Model of an ion on its third red and first blue sidebands with a Kerr term: sixth level of a sector

A doublet (σz = ±1, σ₊ = σ₋† = |↑⟩⟨↓|) couples to an untruncated oscillator a. In units of a's quantum,
H = a†a + 0.1σz + 0.25a†²a² + 0.3(a³σ₊ + a†³σ₋) + 1.5(a†σ₊ + aσ₋).
Enclose the sixth-lowest eigenvalue E among the states that H connects to |0,↓⟩ (no quanta).

Bounds are rounded outwards (lower ones down, upper ones up). Gaps come from the printed numbers.

a³σ₊ annihilates |0,↓⟩, and a†σ₊ and a†³σ₋ alternately generate |0,↓⟩, |1,↑⟩, |4,↓⟩, |5,↑⟩, |8,↓⟩, …. In this chain d(n) = ⟨n|H|n⟩ and β(n) = ⟨n−1|H|n⟩², counting sites from 0.
|4j,↓⟩: d(2j) = 4j − 0.1 + 0.25(4j)(4j−1) = 4j² + 3j − 0.1, β(2j) = 0.09(4j)(4j−1)(4j−2).
|4j+1,↑⟩: d(2j+1) = (4j+1) + 0.1 + 0.25(4j+1)(4j) = 4j² + 5j + 1.1, β(2j+1) = 2.25(4j+1).
Thus d = −0.1, 1.1, 6.9, 10.1, 21.9, 27.1, 44.9, 52.1, … and β = 0, 2.25, 2.16, 11.25, 30.24, 20.25, 118.8, 29.25, ….

For any weight q > 0, a link can lower the energy by at most qψ(n)² + (β/q)ψ(n−1)², by a completed square. So H ≥ diag R, with R(n) = d(n) − q(n) − β(n+1)/q(n+1) and q(0) = 0. For the tail, q(2j) = 0.12(4j)(4j−1) and q(2j+1) = 4j+1 give
R(2j) = 4j² + 3j − 0.1 − 0.12(4j)(4j−1) − 2.25 = 2.08j² + 3.48j − 2.35,
R(2j+1) = 4j² + 5j + 1.1 − (4j+1) − 0.75(4j+2) = 4j² − 2j − 1.4.
Beyond site 9, R(n) ≥ R(10) = 67.05 ≥ x = 26.754, so there the pivots of H − x, eliminated inwards by p(n) = d(n) − x − β(n+1)/p(n+1), are at least q(n). From q(10) = 45.6, rounding down:
p(9): 58.346 − 615.6/45.6 → 44.846
p(8): 49.146 − 38.25/44.846 → 48.293
p(7): 25.346 − 302.4/48.293 → 19.084
p(6): 18.146 − 29.25/19.084 → 16.613
p(5): 0.346 − 118.8/16.613 → −6.806
p(4): −4.854 + 20.25/6.806 → −1.879
p(3): −16.654 + 30.24/1.879 → −0.561
p(2): −19.854 + 11.25/0.561 → 0.199
p(1): −25.654 − 2.16/0.199 → −36.509
p(0): −26.854 + 2.25/36.509 → −26.793
With five negative pivots, Sylvester's law of inertia allows at most five levels below x, so E ≥ 26.754.

Cutting the chain after site 9 can only raise each level (Ritz). At x = 26.756, rounding up:
p(9): 58.344 → 58.344
p(8): 49.144 − 38.25/58.344 → 48.489
p(7): 25.344 − 302.4/48.489 → 19.108
p(6): 18.144 − 29.25/19.108 → 16.614
p(5): 0.344 − 118.8/16.614 → −6.806
p(4): −4.856 + 20.25/6.806 → −1.88
p(3): −16.656 + 30.24/1.88 → −0.57
p(2): −19.856 + 11.25/0.57 → −0.119
p(1): −25.656 + 2.16/0.119 → −7.504
p(0): −26.856 + 2.25/7.504 → −26.556
Six are negative, so E < 26.756.

Likewise, with more digits and enough sites to converge, for levels 1 to 7:
level | uncoupled | lower | upper
1 | −0.1 | −1.2193 | −1.2192
2 | 1.1 | 1.7221 | 1.7222
3 | 6.9 | 4.5658 | 4.5659
4 | 10.1 | 10.4469 | 10.4470
5 | 21.9 | 19.1550 | 19.1551
6 | 27.1 | 26.7551 | 26.7552
7 | 44.9 | 40.9642 | 40.9643
Levels 2 and 3 stay at least 2.84 apart.

Levels 5 to 7 have the mean spacing D ≈ 10.9. Each row is a separate certificate, whose pivots keep more digits than the worked ones.
last site kept | lower (pivots) | upper (chain cut there) | gap/D | time
5 | 26.65 | 30.14 | 0.32 | 4 ms
6 | 26.67 | 26.92 | 0.023 | 4 ms
7 | 26.708 | 26.796 | 0.0081 | 6 ms
9 | 26.75503 | 26.75526 | 2.1e-5 | 5 ms
10 | 26.7551501 | 26.7551532 | 2.8e-7 | 4 ms
12 | 26.7551524714 | 26.7551524725 | 1.0e-10 | 6 ms

The uncertified eigenvector's largest weights are 57% on |8,↓⟩, 25% on |9,↑⟩ and 11% on |12,↓⟩, with ⟨a†a⟩ ≈ 8.52 and ⟨σz⟩ ≈ −0.354.